A sum of squares for two coupled anharmonic coordinates

(a) A particle in two dimensions has H = −∇² + V with V = x⁴ − x²y/4 + 4y² (ħ²/2m = 1). E₀ is its lowest energy. Enclose E₀ between a sum of squares and a Gaussian.
(b) As in (a), with V = x⁴ − x²y/2 + 4y².
(c) As in (a), with V = x⁴ − 2x²y + 4y².

Bounds are rounded outwards (lower ones down, upper ones up). Gaps and percentages come from the rounded numbers as printed.

(a) For any real vector field W, H = ΣAᵢ†Aᵢ + U with Aᵢ = ∂ᵢ + Wᵢ and U = V + div W − |W|². So E₀ ≥ min U.

W = (5x/4, 5y/4) has div W = 5/2 and |W|² = 25x²/16 + 25y²/16, so
  U = x⁴ − x²y/4 − 25x²/16 + 39y²/16 + 5/2
    = (x² − y/8 − 25/32)² + (155/64)(y − 5/124)² + 14965/7936
and E₀ ≥ 14965/7936 > 1.885.

W = (x, 23y/12) has div W = 35/12 and |W|² = x² + 529y²/144, so
  U = x⁴ − x²y/4 − x² + 47y²/144 + 35/12
    = (x² − y/8 − 1/2)² + (179/576)(y − 36/179)² + 5701/2148
and E₀ ≥ 5701/2148 > 2.654.

W = (x, 59y/30 − 2/75) has div W = 89/30 and |W|² = x² + 3481y²/900 − 118y/1125 + 4/5625, so
  U = x⁴ − x²y/4 − x² + 119y²/900 + 118y/1125 + 33367/11250
    = (x² − y/8 − 21/40)² + x²/20 + (1679/14400)(y − 13/115)² + 18553/6900
and E₀ ≥ 18553/6900 > 2.688.

Upper bound. Let ψ² be Gaussian with variances (α, β) and mean (0, y₀), so that its kinetic energy is 1/(4α) + 1/(4β). Here ⟨V⟩ = 3α² − y₀α/4 + 4y₀² + 4β. With α = 1/3, β = 1/4 and y₀ = 0, E₀ ≤ (3/4 + 1) + (1/3 + 1) = 37/12 < 3.084.

So 2.688 ≤ E₀ ≤ 3.084, a gap of 13% of the zero-point energy. Numerically (uncertified) E₀ ≈ 3.0595. On the same scale the lower bounds 1.885, 2.654 and 2.688 miss it by 38%, 13% and 12%, and the upper by 0.80%.

(b) W = (4x/3, 4y/3) has div W = 8/3 and |W|² = 16x²/9 + 16y²/9, so
  U = x⁴ − x²y/2 − 16x²/9 + 20y²/9 + 8/3
    = (x² − y/4 − 8/9)² + (311/144)(y − 32/311)² + 46696/25191
and E₀ ≥ 46696/25191 > 1.853.

W = (x, 15y/8) has div W = 23/8 and |W|² = x² + 225y²/64, so
  U = x⁴ − x²y/2 − x² + 31y²/64 + 23/8
    = (x² − y/4 − 1/2)² + (27/64)(y − 8/27)² + 559/216
and E₀ ≥ 559/216 > 2.587.

W = (x, 39y/20 − 3/50) has div W = 59/20 and |W|² = x² + 1521y²/400 − 117y/500 + 9/2500, so
  U = x⁴ − x²y/2 − x² + 79y²/400 + 117y/500 + 3683/1250
    = (x² − y/4 − 1/2)² + (27/200)(y − 8/135)² + 7279/2700
and E₀ ≥ 7279/2700 > 2.695.

Upper bound. Here ⟨V⟩ = 3α² − y₀α/2 + 4y₀² + 4β. With α = 1/3, β = 1/4 and y₀ = 0, E₀ ≤ (3/4 + 1) + (1/3 + 1) = 37/12 < 3.084.

So 2.695 ≤ E₀ ≤ 3.084, a gap of 13% of the zero-point energy. Numerically (uncertified) E₀ ≈ 3.0570. On the same scale the lower bounds 1.853, 2.587 and 2.695 miss it by 39%, 15% and 12%, and the upper by 0.88%.

(c) W = (x, y) has div W = 2 and |W|² = x² + y², so
  U = x⁴ − 2x²y − x² + 3y² + 2
    = (x² − y − 1/2)² + 2(y − 1/4)² + 13/8
and E₀ ≥ 13/8 > 1.62.

W = (2x/3, 5y/3) has div W = 7/3 and |W|² = 4x²/9 + 25y²/9, so
  U = x⁴ − 2x²y − 4x²/9 + 11y²/9 + 7/3
    = (x² − y − 2/9)² + (2/9)(y − 1)² + 167/81
and E₀ ≥ 167/81 > 2.06.

W = (9x/10, 17y/10 − 1/4) has div W = 13/5 and |W|² = 81x²/100 + 289y²/100 − 17y/20 + 1/16, so
  U = x⁴ − 2x²y − 81x²/100 + 111y²/100 + 17y/20 + 203/80
    = (x² − y − 17/40)² + x²/25 + 11y²/100 + 3771/1600
and E₀ ≥ 3771/1600 > 2.35.

W = (x, 2y − x²/2) has div W = 3 and |W|² = x⁴/4 − 2x²y + x² + 4y², so
  U = 3x⁴/4 − x² + 3
    = (3/4)(x² − 2/3)² + 8/3
and E₀ ≥ 8/3 > 2.66.

Upper bound. Here ⟨V⟩ = 3α² − 2y₀α + 4y₀² + 4β. With α = 1/3, β = 1/4 and y₀ = 0, E₀ ≤ (3/4 + 1) + (1/3 + 1) = 37/12 < 3.09.

So 2.66 ≤ E₀ ≤ 3.09, a gap of 14% of the zero-point energy. Numerically (uncertified) E₀ ≈ 3.002. On the same scale the lower bounds 1.62, 2.06, 2.35 and 2.66 miss it by 46%, 31%, 22% and 11%, and the upper by 2.9%.